Where are the electrons of Th¹⁹⁺?

The thorium ion Th¹⁹⁺ has 71 electrons and a fixed nucleus, with H = Σᵢ(−½∇ᵢ² − 90/rᵢ) + W (continuum, nonrelativistic, atomic units), where W sums 1/rᵢⱼ over 2485 pairs. Let n count the electrons within R of the nucleus. Bound ⟨n⟩ in an exact ground state, of energy E, for R = 0.022, 0.076, 0.2, 0.59 and 1.1 bohr.

Bounds are rounded outwards (lower ones down, upper ones up). The gap and percentages come from the printed numbers.

The Hartree–Fock determinant [Xe] 4f¹⁴ 5d³ ⁴F gives E ≤ −24237. So for any number t, a lower bound L on H + tn gives, in the ground state, t⟨n⟩ ≥ L − E ≥ L + 24237. Smearing the 71 electrons to Gaussians of width s lowers their repulsion, and their difference from a screening charge (charges q shaped like exp(−r²/a²)) has a positive Coulomb energy. Dropping that square gives Onsager's inequality W ≥ Σᵢu(rᵢ) − D, with u(r) = maxₛ[Σq erf(r/√(a² + s²))/r − 1/(√(2π)s)] and D = ΣΣqq′/√(π(a² + a′²)). That leaves independent electrons, whose lowest levels we add up. At t = 0, (q, a) = (3.3, 0.022), (13.7, 0.08), (31.8, 0.24), (22, 0.55) gives D ≤ 8291.06 (the unrounded sum of self-energies near 197, 936, 1681, 351 and cross terms near 615, 491, 149, 1943, 612, 1316). At a few radii, with one term for each Gaussian and the smeared electron's self-energy last, adding the terms as rounded:

r | best s | u(r) | screened charge 90 − ru
0.01 | 0.012 | 141 + 190 + 149 + 45 − 33 = 492 | 85.1
0.03 | 0.017 | 96 + 181 + 148 + 45 − 23 = 447 | 76.6
0.1 | 0.036 | 33.0 + 122.3 + 139.9 + 44.5 − 11.1 = 328.6 | 57.1
0.3 | 0.084 | 11.0 + 45.7 + 95.9 + 40.6 − 4.7 = 188.5 | 33.5
1 | 0.34 | 3.30 + 13.70 + 31.78 + 21.37 − 1.17 = 68.98 | 21.0

Lower bounds on the filled levels of −½∇² − 90/r + u are 1s² −3572.98, 2s² −634.52, 2p⁶ −615.92, 3s² −171.73, 3p⁶ −162.23, 3d¹⁰ −143.95, 4s² −54.59, 4p⁶ −50.14, 4d¹⁰ −41.69, 4f¹⁴ −30.00, 5s² −22.52, 5p⁶ −20.68, 5d³ −17.34, so E ≥ −16334.92 − 8291.06 ≥ −24626. That gap, 389 or 1.6% of the upper bound's size, gets divided by t, so t can't be small, while a large t distorts the atom.

The term tn is a barrier of radius R for t > 0, which bounds the count from below, and a well for t < 0, which bounds it from above. The screening is refitted each time. The table has the best t tried from a round series, and, if that gives information, a smaller and a larger one.

R | t | L | count
0.022 | 1000 | −22765 | ≥ 1.4
0.022 | 2000 | −21141 | ≥ 1.5
0.022 | 5000 | −18126 | ≥ 1.2
0.022 | −700 | −26074 | ≤ 2.7
0.022 | −1500 | −27898 | ≤ 2.5
0.022 | −3000 | −31983 | ≤ 2.6
0.076 | 150 | −23184 | ≥ 7.0
0.076 | 300 | −21869 | ≥ 7.8
0.076 | 700 | −19139 | ≥ 7.2
0.076 | −150 | −26207 | ≤ 13.2
0.076 | −300 | −27950 | ≤ 12.4
0.076 | −700 | −33545 | ≤ 13.3
0.2 | 70 | −22763 | ≥ 21.0
0.2 | 150 | −20919 | ≥ 22.1
0.2 | 300 | −18582 | ≥ 18.8
0.2 | −50 | −26093 | ≤ 37.2
0.2 | −100 | −27715 | ≤ 34.8
0.2 | −200 | −31459 | ≤ 36.2
0.59 | 20 | −23456 | ≥ 39.0
0.59 | 50 | −21969 | ≥ 45.3
0.59 | 100 | −20222 | ≥ 40.1
0.59 | −70 | −29211 | ≤ 71.1 (no information)
0.59 | −150 | −34811 | ≤ 70.5
0.59 | −300 | −45420 | ≤ 70.7
1.1 | 20 | −23303 | ≥ 46.7
1.1 | 50 | −21632 | ≥ 52.1
1.1 | 100 | −19596 | ≥ 46.4
1.1 | −700 | −74307 | ≤ 71.6 (no information)

For the barrier of height 300 and radius 0.076, (q, a) = (3.1, 0.022), (12.5, 0.089), (32.4, 0.24), (22.8, 0.57) gives D ≤ 7761.02 and, per electron, the lower bounds 1s² −3310.49, 2s² −492.72, 2p⁶ −434.33, 3s² −148.87, 3p⁶ −138.32, 3d¹⁰ −133.39, 4s² −49.80, 4p⁶ −45.65, 4d¹⁰ −39.30, 4f¹⁴ −32.69, 5s² −21.23, 5p⁶ −19.53, 5d³ −16.72, so H + tn ≥ −14107.92 − 7761.02 ≥ −21869. Hence ⟨n⟩ ≥ (−21869 + 24237)/300 ≥ 7.8.

For the well of depth 300 and radius 0.076, (q, a) = (2.9, 0.02), (15.4, 0.069), (29.7, 0.23), (22.8, 0.52) gives D ≤ 8982.00 and, per electron, the lower bounds 1s² −3827.40, 2p⁶ −829.62, 2s² −813.46, 3s² −185.63, 3d¹⁰ −176.36, 3p⁶ −174.55, 4s² −57.05, 4p⁶ −52.34, 4d¹⁰ −48.45, 4f¹⁴ −27.39, 5s² −23.10, 5p⁶ −21.20, 5d³ −18.93, so H + tn ≥ −18967.89 − 8982.00 ≥ −27950. Hence ⟨n⟩ ≤ (−27950 + 24237)/(−300) ≤ 12.4. Keeping the screening of t = 0 would give only 12.6.

Taking the best rows, and that the count lies between 0 and 71:

R | subshells with ⟨r⟩ < R | determinant's count | certified count | enclosed charge 90 − ⟨n⟩
0.022 | 1s | 2.0 | 1.5 to 2.5 | 87.5 to 88.5
0.076 | 1s 2s 2p | 10.0 | 7.8 to 12.4 | 77.6 to 82.2
0.2 | 1s 2s 2p 3s 3p 3d | 27.7 | 22.1 to 34.8 | 55.2 to 67.9
0.59 | 1s 2s 2p 3s 3p 3d 4s 4p 4d 4f | 59.8 | 45.3 to 70.5 | 19.5 to 44.7
1.1 | 1s 2s 2p 3s 3p 3d 4s 4p 4d 4f 5s 5p 5d | 69.9 | 52.1 to 71.0 | 19.0 to 37.9

The intervals span 50%, 46%, 46%, 42% and 27% of the determinant's counts. On average at most 18.9 electrons lie beyond 1.1 bohr.